Temple's bound with a proved gap for a 15-site piece of the square lattice in the Hubbard model

The sites, with one orbital each, lie on a square grid:

 1   2   3       4
 5   6   7   8   9
    10  11  12  13
        14  15

The 20 nearest-neighbour bonds are 1–2–3, 5–6–7–8–9, 10–11–12–13, 14–15, 1–5, 2–6, 3–7, 4–9, 6–10, 7–11, 8–12, 9–13, 11–14 and 12–15. The Hamiltonian is H = −t Σ hᵢⱼ + U Σ nᵢ↑nᵢ↓, where hᵢⱼ = Σσ (c†ᵢσ cⱼσ + h.c.) hops along a bond. Here t = 1 and U = 4, so energies are in units of t.

With five electrons and total spin 1/2, this finite lattice model has 27,300 multiplets, with energies E₀ ≤ E₁ ≤ …. We bound E₀ from both sides, using only products of the Hamiltonian with vectors.

Bounds are rounded outwards: lower ones (including Temple's ρ) down, and upper ones (the mean energies) up. Differences and percentages come from the printed numbers.

Temple's inequality says that a state with mean energy m and variance σ² gives E₀ ≥ m − σ²/(ρ − m), provided that m < ρ ≤ E₁. It follows from ⟨(H − E₀)(H − ρ)⟩ ≥ 0. A Ritz value for E₁ is an upper bound, so it can't serve as ρ. But the repulsion is positive, so no level Eⱼ falls as U grows, and at U = 0 all are known. The one-electron levels are ±3.0308, ±2.3176, ±1.6796, ±1.1935, ±0.9146, ±0.5214, ±0.2978 and 0. Listing their occupations from the lowest up, the free doublets begin:

level | occupations | energy
E₀ | 221 | −12.3764
E₁ | 2201 | −11.8903
E₂ | 212 | −11.7384
E₃ | 22001 | −11.6114
E₄–E₅ | 2111 | −11.2523
E₆ | 220001 | −11.2182
E₇ | 122 | −11.0252

The free E₁ gives ρ = −11.891, but at U = 4 the best trial state has m = −11.287104, which is above it. So start from E₇ ≥ −11.026 and raise U in steps, with the start and the steps planned from the numerical low spectrum up to the final U. Eⱼ ≥ x means that at most j levels lie below x, so finding i of them in a window under x leaves at most j − i below the window, there and at all larger U. Residuals verify each value to 10⁻⁴ (0.9 s in all, without the planning).

U | known | eigenvalues found below that | conclusion
0.45 | E₇ ≥ −11.026 | −11.0352, −11.0575, −11.0805 | E₄ ≥ −11.081
1.35 | E₄ ≥ −11.081 | −11.0975 | E₃ ≥ −11.098
1.7 | E₃ ≥ −11.098 | −11.1099 | E₂ ≥ −11.110
2.2 | E₂ ≥ −11.110 | −11.1335 | E₁ ≥ −11.134

So ρ = −11.134 is valid at U = 4, whereas such a chain from E₄ or E₆ is estimated to end near −11.29 or −11.28. The trial states are Lanczos vectors grown from the free ground doublet, which has Σ⟨nᵢ↑nᵢ↓⟩ = 0.01318 + 0.04625 + 0.00912 + 0.00189 + 0.01387 + 0.07480 + 0.03463 + 0.03446 + 0.03889 + 0.00882 + 0.05646 + 0.06848 + 0.01979 + 0.01228 + 0.01231 = 0.44523, and so m ≈ −12.3764 + 4×0.44523. The tridiagonal matrix begins with −10.60, −2.02, 0.82, 2.47, 0.52 on its diagonal and 2.31, 3.44, 6.66, 5.22 beside it. Lehmann's bound is Temple's for the vector of the same Krylov space that makes it highest. Widths are shares of the 0.692 that m gains in all.

Lanczos steps | m ≥ E₀ | σ² | ρ − m | Temple | width | Lehmann | width
0 | −10.595 | 5.35 | −0.539 | no bound | – | no bound | –
1 | −11.1794 | 0.709 | 0.0454 | −26.8 | 2257% | −26.1 | 2156%
2 | −11.2442 | 0.2615 | 0.1102 | −13.62 | 343% | −13.01 | 255%
3 | −11.271 | 0.0749 | 0.137 | −11.82 | 79% | −11.67 | 58%
4 | −11.2794 | 0.0335 | 0.1454 | −11.51 | 33% | −11.43 | 22%
6 | −11.2847 | 0.00733 | 0.1507 | −11.334 | 7.1% | −11.311 | 3.8%
8 | −11.2861 | 0.00297 | 0.1521 | −11.306 | 2.9% | −11.2938 | 1.1%
10 | −11.2867 | 0.00146 | 0.1527 | −11.2963 | 1.4% | −11.2898 | 0.45%
12 | −11.2870 | 0.000471 | 0.1530 | −11.2901 | 0.45% | −11.2882 | 0.17%
15 | −11.2870943 | 0.0000514 | 0.1530943 | −11.28744 | 0.050% | −11.28726 | 0.024%
20 | −11.287104 | 0.0000017 | 0.153104 | −11.287116 | 0.0017% | −11.287110 | 0.00087%

Taking E₀ ≈ −11.287104, after four steps the upper bound is off by 0.0077 and Temple's by 0.22. The inequality allows the admixed states to sit at ρ, 0.153 above E₀, while their typical excitation energy σ²/(m − E₀) is 0.0335/0.0077 ≈ 4.4. The numerical E₁ ≈ −10.788 in place of ρ would narrow Temple's last bracket by a factor of 3.26. Temple's last bound is −11.287116, and Lehmann's best gives −11.287110 ≤ E₀ ≤ −11.287104. This doublet is nondegenerate, with the next at least 0.153104 higher.